Classical spins with Dzyaloshinskii–Moriya terms on the checkerboard lattice, with J₁, D₁ and J₂

The infinite checkerboard lattice consists of the integer points (x, y) with x + y odd, with metric R² = x² + y². Only symmetries that also keep the grid of points with x and y both even count. Each site has a classical unit vector S in three dimensions, and each pair of class 1 has the energy J₁ S·S′ + D₁ n·(S×S′) and each pair of class 2 has the energy J₂ S·S′. For the separation (x, y) from S to S′, n is the shortest integer vector along (x, y, 0).

class | R² | example | pairs per site
1 | 2 | (1,0) to (0,1) | 2
2 | 4 | (−1,0) to (1,0) | 1

Bound the ground-state energy per site, E₀, for (J₁, D₁, J₂) = (3, 2, −2), (−1, 2, −1), (−4, 4, −3) and (4, 1, −2).

Decimal bounds are rounded outwards (lower ones down, upper ones up). Gaps come from the printed bounds.

The Luttinger–Tisza method relaxes |S| = 1 on every site to ⟨|S|²⟩ = 1 on average. The energy is then a quadratic form in Fourier modes, so E₀ ≥ min λ(k), where λ is the lowest eigenvalue of Λ = ½ Σ M e^(ik·r), summed over the separations r from one sublattice to another, with M the matrix of a bond S·MS′. Here k·r = ux + vy, and the sublattices are those of (0,1) and (1,0). The nonzero upper entries are
Λ(1x,1x) = Λ(1y,1y) = Λ(1z,1z) = J₂ cos 2v
Λ(1x,2x) = Λ(1y,2y) = Λ(1z,2z) = 2J₁ cos u cos v
Λ(1x,2z) = −2D₁ i cos u sin v
Λ(1y,2z) = 2D₁ i sin u cos v
Λ(1z,2x) = 2D₁ i cos u sin v
Λ(1z,2y) = −2D₁ i sin u cos v
Λ(2x,2x) = Λ(2y,2y) = Λ(2z,2z) = J₂ cos 2u

Symmetric points of the zone, with some exact eigenvalues, are:
k₁ = (0°, 0°): J₂ − 2J₁ (×3), 2J₁ + J₂ (×3)
k₂ = (90°, 0°): −J₂, J₂, and four more
k₃ = (90°, 90°): −J₂ (×6)

For (3, 2, −2), the largest singular value of M is √17 in class 1 and 2 in class 2, so term by term E₀ ≥ −2·√17 − 2 ≥ −10.25.
In floating point, λ = −8, −4.4721, 2 at the symmetric points. The least found is −8.7873, at k = (22.8°, 0°). A grid of N steps along each reciprocal period misses at most B(2π/N)²/8, where B sums bounds on Λ's second derivatives in those phases. With B = 11, the grids N = 8, 64, 8192 (refined only where needed, in interval arithmetic) have the least λ = −8.7872, −8.7872, −8.78727, and so prove E₀ ≥ −9.64, −8.801, −8.7873, in 0.3 s.
Coplanar spins at azimuth k·r + φ on the site at r (one φ for each sublattice), with k = (22.4°, 0°), φ = (0°, 180°), all at polar angle 90° (as whenever none is given), turning right-handedly about (1,0,0) and averaged over a common phase, have energies per site, coupling by coupling, of (−5.54728, −1.52428, −1.70957) and E ≤ −8.7811. So −8.7873 ≤ E₀ ≤ −8.7811. Relative to the size of the upper bound, the gaps were 17% (terms) and 0.071% (Luttinger–Tisza).

For (−1, 2, −1), the largest singular value of M is 3 in class 1 and 1 in class 2, so term by term E₀ ≥ −2·3 − 1 = −7.
Here λ = −3, −4.1231, 1 at the symmetric points. The least found is −4.8064, at k = (52.7°, 0°). With B = 7, the grids N = 8, 64, 8192 have the least λ = −4.7720, −4.8061, −4.8064, and so prove E₀ ≥ −5.32, −4.8146, −4.8065, in 0.1 s. The eigenvector there would need |S|² = (1.14, 0.86) on the sublattices.
Coplanar spins with k = (0°, −50.8°), φ = (0°, 0°), turning right-handedly about (0,1,0) and averaged over a common phase, have energies (−1.264059, −3.099778, −0.399461) and E ≤ −4.7632. So −4.8065 ≤ E₀ ≤ −4.7632. The gaps were 47% (terms) and 0.91% (Luttinger–Tisza).

For (−4, 4, −3), the largest singular value of M is √48 in class 1 and 3 in class 2, so term by term E₀ ≥ −2·√48 − 3 ≥ −16.86.
Here λ = −11, −8.5440, 3 at the symmetric points. The least found is −13.2135, at k = (32.2°, 0°). With B = 18, the grids N = 8, 64, 8192 have the least λ = −13.0224, −13.2104, −13.2135, and so prove E₀ ≥ −14.5, −13.233, −13.2136, in 0.1 s. The eigenvector there would need |S|² = (1.08, 0.92) on the sublattices.
Coplanar spins with k = (0°, −31.4°), φ = (0°, 0°), turning right-handedly about (0,1,0) and averaged over a common phase, have energies (−6.8284, −4.1681, −2.1856) and E ≤ −13.1821. So −13.2136 ≤ E₀ ≤ −13.1821. The gaps were 28% (terms) and 0.24% (Luttinger–Tisza).

For (4, 1, −2), the largest singular value of M is √18 in class 1 and 2 in class 2, so term by term E₀ ≥ −2·√18 − 2 ≥ −10.49.
Here λ = −10, −2.8284, 2 at the symmetric points. The least found is −10.1661, at k = (9.5°, 0°). With B = 10, the grids N = 8, 64, 8192 have the least λ = −10, −10.1649, −10.16608, and so prove E₀ ≥ −10.78, −10.177, −10.1661, in 0.2 s.
Coplanar spins with k = (9.5°, 0°), φ = (0°, 180°), turning right-handedly about (1,0,0) and averaged over a common phase, have energies (−7.890285, −0.330095, −1.945519) and E ≤ −10.1658. So −10.1661 ≤ E₀ ≤ −10.1658. The gaps were 3.2% (terms) and 0.0030% (Luttinger–Tisza, at the level of rounding).